Relaxation rate of a facilitated spin chain with a softened constraint

In equilibrium the sites of an infinite chain independently hold 0 or 1, with probabilities 1/3 and 2/3. Site i is redrawn at rate 1 if at least one of the sets {i − 1, i + 1}, {i + 1, i + 2} and {i − 1, i + 2, i + 3} holds only 1's, and at rate 1/10 otherwise. Bound the generator's gap Δ.

All bounds are rounded outwards (lower ones down, upper ones up). The percentage width comes from the printed bounds, as does the percentage after “at least”, which is rounded down.

Minus the generator is H = Σhᵢ, where hᵢ = g(1 − average over site i), and the rate g depends on the context, which is written with a dot for that site. Comparison with independent sites gives Δ ≥ 1/10.

On 2 free sites (in parentheses) between fixed ones, the nonzero blocks of H are
0(00,01,10,11)000 (and 2 more with this spectrum): [[4,−2,−2,0], [−1,3,0,−2], [−1,0,3,−2], [0,−1,−1,2]]/30, eigenvalues 0, 1/10 (×2), 1/5
0(00,01,10,11)011 (and 3 more with this spectrum): [[4,−2,−2,0], [−1,3,0,−2], [−1,0,21,−20], [0,−1,−10,11]]/30, characteristic polynomial x(10x − 1)(100x² − 120x + 17), eigenvalues 0, 1/10, (6 − √19)/10, (6 + √19)/10
0(00,01,10,11)100 (and 4 more with this spectrum): [[4,−2,−2,0], [−1,21,0,−20], [−1,0,21,−20], [0,−10,−10,20]]/30, characteristic polynomial x(10x − 7)(10x² − 15x + 2), eigenvalues 0, (15 − √145)/20, 7/10, (15 + √145)/20
0(00,01,10,11)110 (and 1 more with this spectrum): [[22,−20,−2,0], [−10,30,0,−20], [−1,0,21,−20], [0,−10,−10,20]]/30, eigenvalues 0, 1/2, 1, 8/5
1(00,01,10,11)110 (and 1 more with this spectrum): [[4,−2,−2,0], [−1,3,0,−2], [−1,0,3,−2], [0,−1,−1,2]]/3, eigenvalues 0, 1 (×2), 2

On 3 free sites, the slowest blocks of H are
0(000,001,010,011,100,101,110,111)000 (and 2 more with this spectrum): [[6,−2,−2,0,−2,0,0,0], [−1,5,0,−2,0,−2,0,0], [−1,0,5,−2,0,0,−2,0], [0,−1,−1,22,0,0,0,−20], [−1,0,0,0,5,−2,−2,0], [0,−1,0,0,−1,22,0,−20], [0,0,−1,0,−1,0,4,−2], [0,0,0,−10,0,−10,−1,21]]/30, characteristic polynomial x(10x − 1)(5x − 1)(50x² − 45x + 6)(500x³ − 900x² + 305x − 26), eigenvalues 0, 1/10, 0.135, (9 − √33)/20, 1/5, …
1(000,001,010,011,100,101,110,111)000 (and 2 more with this spectrum): [[6,−2,−2,0,−2,0,0,0], [−1,5,0,−2,0,−2,0,0], [−1,0,23,−2,0,0,−20,0], [0,−1,−1,22,0,0,0,−20], [−1,0,0,0,5,−2,−2,0], [0,−1,0,0,−1,22,0,−20], [0,0,−10,0,−1,0,13,−2], [0,0,0,−10,0,−10,−1,21]]/30, eigenvalues 0, 1/10, 0.140, 0.181, 0.255, …

Upper bounds. A test function Σₓe^(ikx)uₓ gives Δ ≤ f/S, its Dirichlet form over its variance, per site. Below, [w] is 1 where the string w occurs and 0 elsewhere. For u = [000] at k = 0, f sums probability × rate × |change|² over one direction of each move that contributes: 00(1→0)00 2/243 × 1/30 × 9; 00(1→0)01 4/243 × 1/30 × 4; 00(1→0)10 4/243 × 1/30 × 1; 00(1→0)11 8/243 × 1/3 × 1; 10(1→0)00 4/243 × 1/30 × 4; 10(1→0)01 8/243 × 1/30 × 1; 1(1→0)00 4/81 × 1/30 × 1. S is the Fourier sum of the covariances at all distances, and both come from unrounded values. The best few distinct bounds from each length of string, with k the best multiple of π/2 or π/3 for each u:
u | mean | covariance at distance 0, 1, … | k | S | f | Δ ≤
[0] | 1/3 | 2/9 | 0 | 2/9 | 13/81 | 13/18
[00] | 1/9 | 8/81, 2/81 | 0 | 4/27 | 28/405 | 7/15
[10] | 2/9 | 14/81, −4/81 | π | 22/81 | 1/5 | 81/110
[000] | 1/27 | 26/729, 8/729, 2/729 | 0 | 46/729 | 77/3645 | 77/230
[100] | 2/27 | 50/729, −4/729, −4/729 | π/2 | 58/729 | 193/3645 | 193/290
[0000] | 1/81 | 80/6561, 26/6561, 8/6561, 2/6561 | 0 | 152/6561 | 284/32805 | 71/190
[00000] | 1/243 | 242/59049, 80/59049, 26/59049, 8/59049, … | 0 | 158/19683 | 0.00343 | 0.428
[000000] | 1/729 | 0.00137, 0.000455, 80/531441, 26/531441, … | 0 | 0.00272 | 0.00133 | 0.489
Optimizing u on 2, 3, 7, 9 sites (2, 4, 64, 256 parameters, 0.5 s) gives Δ ≤ 0.465, 0.317, 0.2774, 0.2764 at k = 0.

Lower bounds. Let εₘ be the least nonzero level of m consecutive terms with the worst fixed boundary. Terms more than 3 apart commute, so their products are ≥ 0, and ‖h‖ ≤ 1. Squaring the block and adding its translates, as Knabe did, then gives Δ ≥ (mεₘ − 3²)/(m − 3), which no length below makes positive. More flexibly, a semidefinite program makes Σᵢⱼhᵢhⱼ/(m − |i − j|) − γΣhᵢ/m + Y⊗1 − 1⊗Y ≥ 0 on the block, where Y acts on the excited states of m − 1 terms, within each class of strings that they connect. Over all translates Y cancels and only distant products are missing, so H² ≥ γH and Δ ≥ γ.
m | largest matrix | εₘ ≥ | that boundary | unknowns in Y | γ | seconds
4 | 16 | 1/10 | 0…000 | 448 | 0.232 | 0.2
5 | 32 | 1/10 | 0…000 | 1920 | 0.263 | 2
6 | 64 | 1/10 | 0…000 | 7936 | 0.2722 | 72
7 | 128 | 0.099999 | 0…000 | – | not run | 0.09
8 | 256 | 0.099999 | 0…000 | – | not run | 0.4

What mattered at m = 5. Each version of that inequality is limited by a worst block state (uncertified), whose products at distance 0, 1, … add up to about the best γ, in units of its energy. With Y = 0 it has ≈0, ≈0, ≈0, ≈0, 100% of its energy on successive terms (averaged over degenerate states), whereas Y forces equal shares.
version | % of its energy in the leading contexts | products by distance | γ
Y = 0 | 1·000: 22, 1·001: 22, 1·010: 22, 0·000: 11, the rest: 22 (100% in all before rounding) | 0.1000, ≈0, ≈0, ≈0, ≈0 | 0.0999
no products beyond distance 3 | 0·000: 17, 0·111: 14, 0·010: 12, 0·100: 12, the rest: 45 | 0.348, −0.044, −0.087, 0.020 | 0.237
full | 0·111: 22, 0·000: 14, 0·001: 11, 0·010: 9, the rest: 44 | 0.439, −0.084, −0.109, 0.003, 0.015 | 0.263

So 0.2722 ≤ Δ ≤ 0.2764, a width of 1.5% of the upper bound. The level ε₈ ≤ 0.100001, with ≈0, ≈0, ≈0, ≈0, ≈0, ≈0, ≈0, 100% of its energy on successive terms (averaged over its degenerate states), lies at least 63% below Δ: the ends put it inside the bulk gap.